A quantum dot of 21 unit cubes in three layers

Layer 1:
· A · · ·
B C D E F
G H I J ·

Layer 2:
· · · · ·
K L M · ·
N O P Q ·

Layer 3:
· · · · ·
R S T · ·
· · U · ·

Layers are stacked along z, with x to the right and y up the page. Bound the lowest eigenvalue λ of the continuum −∇² in the union of A to U, with ψ = 0 on its surface. How is the kinetic energy shared between the directions?

Bounds, including the ranges in percent, are rounded outwards (lower ones down, upper ones up). Gaps and those ranges come from the printed bounds.

Enlarging the dot lowers λ, so the enclosing 5×3×3 box gives λ ≥ π²(1/25 + 1/9 + 1/9) ≥ 2.588. The ball of the same volume 21, with a radius just under 1.7115, lies lower too (Faber–Krahn), so λ ≥ π²/1.7115² ≥ 3.369. Along a wall-to-wall chord of length ℓ, the kinetic energy is at least π²/ℓ² per unit probability. Summed over the axis-parallel chords through a point, 1/ℓ² is 1/25 + 1/9 + 1/9 = 59/225 in C; 1/25 + 1/9 + 1/4 = 361/900 in B and D; 1/16 + 1/9 + 1/4 = 61/144 in H, I and P; 1/9 + 1/9 + 1/4 = 17/36 in K, L, M and T; 1/16 + 1/4 + 1/4 = 9/16 in G, J, N and O; 1/9 + 1/9 + 1 = 11/9 in R and S; and no less in A, E, F, Q and U. So λ ≥ 59π²/225 ≥ 2.588.

A plane section, which costs at least its own lowest level (certified separately), can replace two of the chords. Each cube then pays for its section and for the chord normal to it.

normal | sections and their lower bounds | a cheapest cube | λ ≥
x | DIMPTU 3.56; ACHLOS 4.47; BGKNR 4.69; EJQ 9.58; F 19.73 | D: 3.56 + π²/25 | 3.95
y | BCDEFKLMRST 2.17; GHIJNOPQU 2.88; A 19.73 | C: 2.17 + π²/9 | 3.26
z | ABCDEFGHIJ 2.86; KLMNOPQ 3.49; RSTU 9.35 | B: 2.86 + π²/9 | 3.95

The inscribed 3×2×2 box BCDGHIKLMNOP gives λ ≤ 11π²/18 ≤ 6.032. A better trial state mixes the normalized ground states of four boxes, each extended by zero: u₁ on BCDGHIKLMNOP (3×2×2, level 6.032), u₂ on BCDKLMRST (3×1×3, level 12.07), u₃ on DIMPTU (1×2×3, level 13.44) and u₄ on ACH (1×3×1, level 20.84). Where they overlap, (∫uᵢuⱼ, ∫∇uᵢ·∇uⱼ) is (0.486, 2.27) for u₁u₂; (0.290, 1.36) for u₁u₃; (0.348, 1.63) for u₁u₄; (0.214, 1.01) for u₂u₃; (0.183, 0.605) for u₂u₄. These are rounded to the safe side, and ψ = 20u₁ + 2u₂ + u₃ + u₄ has ∫ψ² ≥ 471.988 and ∫|∇ψ|² ≤ 2803.02, so λ ≤ 5.939.

Hersch's method gives each shared face its own number p, and adds p∫ψ² over that face to the energy on one side and −p∫ψ² on the other, which changes nothing in total. Each cube then separates into intervals with these Robin coefficients at their ends (∞ at walls), and λ is at least the lowest cube's level. The table gives each interval's two coefficients and its ground state, with rounded constants and coordinates measured within the cube, and adds up the exact levels, each rounded down.

cube | x ends: ground state | y | z | level ≥
A | (∞, ∞): sin(πx) | (−3.8, ∞): sinh(3.80(1−y)) | (∞, ∞): sin(πz) | 9.86 − 14.42 + 9.86 = 5.30
B | (∞, −0.9): sin(0.542x) | (0.1, ∞): sin(1.63(1−y)) | (∞, −0.1): sin(1.50z) | 0.29 + 2.66 + 2.26 = 5.21
C | (0.9, 0.5): cos(1.11x − 0.68) | (0, 3.8): cos(1.25y) | (∞, 0): sin(πz/2) | 1.22 + 1.56 + 2.46 = 5.24
D | (−0.5, 2.2): sin(0.616(1−x) + 0.27) | (0, ∞): cos(πy/2) | (∞, 0): sin(πz/2) | 0.37 + 2.46 + 2.46 = 5.29
E | (−2.2, 3.8): sinh(2.19(1−x) + 0.65) | (−0.9, ∞): sin(0.542(1−y)) | (∞, ∞): sin(πz) | −4.78 + 0.29 + 9.86 = 5.37
F | (−3.8, ∞): sinh(3.80(1−x)) | (∞, ∞): sin(πy) | (∞, ∞): sin(πz) | −14.42 + 9.86 + 9.86 = 5.30
G | (∞, −0.6): sin(1.05x) | (∞, −0.1): sin(1.50y) | (∞, −0.2): sin(1.43z) | 1.10 + 2.26 + 2.05 = 5.41
H | (0.6, 0.3): cos(0.905x − 0.59) | (∞, 0): sin(πy/2) | (∞, −0.2): sin(1.43z) | 0.81 + 2.46 + 2.05 = 5.32
I | (−0.3, 1.5): sin(0.728(1−x) + 0.45) | (∞, 0): sin(πy/2) | (∞, −0.1): sin(1.50z) | 0.53 + 2.46 + 2.26 = 5.25
J | (−1.5, ∞): sinh(1.29(1−x)) | (∞, 0.9): sin(1.99y) | (∞, 0.4): sin(1.79z) | −1.66 + 3.97 + 3.20 = 5.51
K | (∞, −0.7): sin(0.921x) | (0.3, ∞): sin(1.74(1−y)) | (0.1, 2.4): sin(1.19(1−z) + 0.46) | 0.84 + 3.03 + 1.42 = 5.29
L | (0.7, 0.2): cos(0.889x − 0.67) | (0.4, ∞): sin(1.79(1−y)) | (0, 2.2): cos(1.11z) | 0.78 + 3.20 + 1.22 = 5.20
M | (−0.2, ∞): sin(1.43(1−x)) | (−0.1, ∞): sin(1.50(1−y)) | (0, 1.5): cos(0.988z) | 2.05 + 2.26 + 0.97 = 5.28
N | (∞, −0.8): sin(0.759x) | (∞, −0.3): sin(1.35y) | (0.2, ∞): sin(1.69(1−z)) | 0.57 + 1.82 + 2.85 = 5.24
O | (0.8, 0.1): cos(0.863x − 0.75) | (∞, −0.4): sin(1.26y) | (0.2, ∞): sin(1.69(1−z)) | 0.74 + 1.59 + 2.85 = 5.18
P | (−0.1, 2.5): sin(1.07(1−x) + 0.41) | (∞, 0.1): sin(1.63y) | (0.1, 2.3): sin(1.18(1−z) + 0.47) | 1.15 + 2.66 + 1.39 = 5.20
Q | (−2.5, ∞): sinh(2.46(1−x)) | (∞, ∞): sin(πy) | (−0.4, ∞): sin(1.26(1−z)) | −6.08 + 9.86 + 1.59 = 5.37
R | (∞, −0.6): sin(1.05x) | (∞, ∞): sin(πy) | (−2.4, ∞): sinh(2.36(1−z)) | 1.10 + 9.86 − 5.56 = 5.40
S | (0.6, −0.4): sinh(0.194x + 0.33) | (∞, ∞): sin(πy) | (−2.2, ∞): sinh(2.14(1−z)) | −0.04 + 9.86 − 4.58 = 5.24
T | (0.4, ∞): sin(1.79(1−x)) | (0.7, ∞): sin(1.92(1−y)) | (−1.5, ∞): sinh(1.29(1−z)) | 3.20 + 3.68 − 1.66 = 5.22
U | (∞, ∞): sin(πx) | (∞, −0.7): sin(0.921y) | (−2.3, ∞): sinh(2.25(1−z)) | 9.86 + 0.84 − 5.06 = 5.64

Hence λ ≥ 5.18, set by O, which beats the planes' 3.95. Subdividing tightens this. Each row below uses the optimal p on its grid for the lower bound, and Rayleigh–Ritz with piecewise triquadratic functions for the upper one. Graded parts grow as 1:3:5 from both ends.

parts per side | numbers p | functions | lower | upper | gap/upper | time
1 | 34 | 73 | 5.26 | 5.63 | 6.6% | 20 ms
2 equal | 388 | 923 | 5.35 | 5.55 | 3.6% | 70 ms
4 equal | 3568 | 8983 | 5.431 | 5.527 | 1.7% | 1.1 s
4 graded | 3568 | 8983 | 5.457 | 5.521 | 1.2% | 1.0 s
6 graded | 12564 | 32243 | 5.484 | 5.517 | 0.60% | 14 s

Let T be the ground state's kinetic energy along one axis. Multiplying that term by t is the same as dividing lengths along the axis by √t, and the new level is at most 5.517 + (t − 1)T.

axis | t | lower | upper | hence
x | 0.64 | 5.085 | 5.147 | T ≤ 1.20
x | 1.44 | 5.876 | 5.944 | T ≥ 0.815
y | 0.64 | 4.533 | 4.594 | T ≤ 2.74
y | 1.44 | 6.532 | 6.602 | T ≥ 2.30
z | 0.64 | 4.718 | 4.768 | T ≤ 2.22
z | 1.44 | 6.293 | 6.377 | T ≥ 1.76

With 5.484 ≤ λ ≤ 5.517, T is 14% to 22% of λ along x (the best trial state has 18.0%), 41% to 50% of λ along y (the best trial state has 45.4%) and 31% to 41% of λ along z (the best trial state has 36.6%).